Bounds on the spin states of a dimer of σ-bonded four-orbital ions with four electrons

The cluster has eight orbitals and four electrons, with model parameters in eV:
- ions A and B: orbitals σ, a, b and c at ε = 0; U = 2, J = 0.3
Each atom has Σ εᵢnᵢ + U Σ nᵢ↑nᵢ↓, plus Kanamori's (U − 5J/2)nᵢnⱼ − 2J Sᵢ·Sⱼ + J(c†ᵢ↑c†ᵢ↓cⱼ↓cⱼ↑ + h.c.) for each pair of its orbitals. The hopping −t Σσ (c†ᵢσ cⱼσ + h.c.) has t = 0.6 for A(σ)–B(σ).

E(S) is this finite model's lowest energy with total spin S, measured from 2.2 eV, the rounded minimum without hopping. Which spin is lowest, and how much of the Hilbert space does a proof need?

Bounds are rounded outwards (lower ones down, upper ones up, after a tiny safety margin that can shift even round values). Unless stated otherwise, differences and percentages come from the printed numbers, and those marked ≤ are rounded up.

Write n(s) for an atom with n electrons and spin s. The atomic multiplets used below are
- A and B: 1(1/2) at 0; 2(1) at 1.1; 2(0) at 1.7; 3(3/2) at 3.3; 3(1/2) at 4.2 and 5.1

Sort the states of spin S into classes by the multiplet on each atom, merging classes that differ by a symmetry of the bond pattern. If a state's parts have lengths xₖ, then ⟨H⟩ ≥ Σ fₖxₖ² − 2Σ τₖₗxₖxₗ, where fₖ is class k's atomic energy and τₖₗ, for l < k, is the norm of the hopping between two classes. So this comparison matrix's lowest eigenvalue bounds E(S) from below. H also conserves the parity of the electron count in each of {A(σ), B(σ)}, A(a), A(b), A(c), B(a), B(b) and B(c), so each parity sector can have its own matrix, and E(S) is at least the least of their bounds. Numerically a lowest state lies in (even, odd, even, even, even, even, odd) for S = 0, (even, even, even, odd, even, even, odd) for S = 1 and (odd, even, even, odd, odd, even, odd) for S = 2. There the matrix has four classes for S = 0, four classes for S = 1 and two classes for S = 2.

class | A B | f | τ to earlier rows, S = 0 | τ to earlier rows, S = 1 | τ to earlier rows, S = 2 | x² at the bound, S = 0 | true weight
1 | 2(1) 2(1) | 0 | – | – | – | 0.829 | 0.829
2 | 2(1) 2(0) | 0.6 | no such state | – | no such state | – | –
3 | 3(3/2) 1(1/2) | 1.1 | no such state | no such state | 0.600 to 1 | – | –
4 | 2(0) 2(0) | 1.2 | – | no such state | no such state | 0.020 | 0.020
5 | 3(1/2) 1(1/2) | 2 | 0.849 to 1, 0.490 to 4 | 0.693 to 1, 0.693 to 2 | no such state | 0.119 | 0.119
6 | 3(1/2) 1(1/2) | 2.9 | 0.600 to 1, 0.346 to 4 | 0.490 to 1, 0.490 to 2 | no such state | 0.032 | 0.032

With their entries unrounded, the matrices' lowest eigenvalues are at least −0.4391, −0.3815 and −0.2640. Next, keep all states below a cut in f. Alone they give an upper bound. Keeping their coupling to the rest, whose own block is replaced by floors from its comparison matrix, gives a lower bound. For S = 0 the cuts keep 36 and 295 of 336 states. The last row is a verified diagonalization, and the others took 1 s in all.

method | E(0) | E(1) | E(2)
classes by charge alone | ≥ −0.582 | ≥ −0.804 | ≥ −0.277
classes by multiplet | ≥ −0.551 | ≥ −0.633 | ≥ −0.277
classes by multiplet and parity | ≥ −0.440 | ≥ −0.382 | ≥ −0.264
cut at 1 eV | [−0.440, 0.001] | [−0.382, 0.001] | [−0.264, 0.001]
cut at 3 eV | [−0.440, −0.439] | [−0.382, −0.381] | [−0.264, −0.263]
all states | [−0.4391, −0.4390] | [−0.3815, −0.3814] | [−0.2640, −0.2639]

For S = 0 the multiplet bound in the sector shown is tight to 10⁻⁶ eV before rounding. The ground state is a singlet, and the triplet is 57.5 to 57.7 meV higher. Given its upper bound, the rows down to classes by multiplet and parity already exclude the other spins shown. Successive intervals from S = 0 are in the ratio 1 : 2.04, where a Heisenberg coupling gives 1 : 2 and pure double exchange gives equal ones.

With every hopping scaled, the bound by multiplet and parity and a numerical eigenvector give these brackets.

factor | E(0) | E(1) | E(2) | width/|E(0)|
0.25 | [−0.03009, −0.03008] | [−0.02065, −0.02064] | [−0.02009, −0.02008] | ≤0.04%
0.5 | [−0.11823, −0.11822] | [−0.08744, −0.08743] | [−0.07650, −0.07649] | ≤0.01%
1.5 | [−0.88521, −0.88520] | [−0.83173, −0.83172] | [−0.50476, −0.50475] | ≤0.01%
2 | [−1.39551, −1.39550] | [−1.35175, −1.35174] | [−0.77004, −0.77003] | ≤0.01%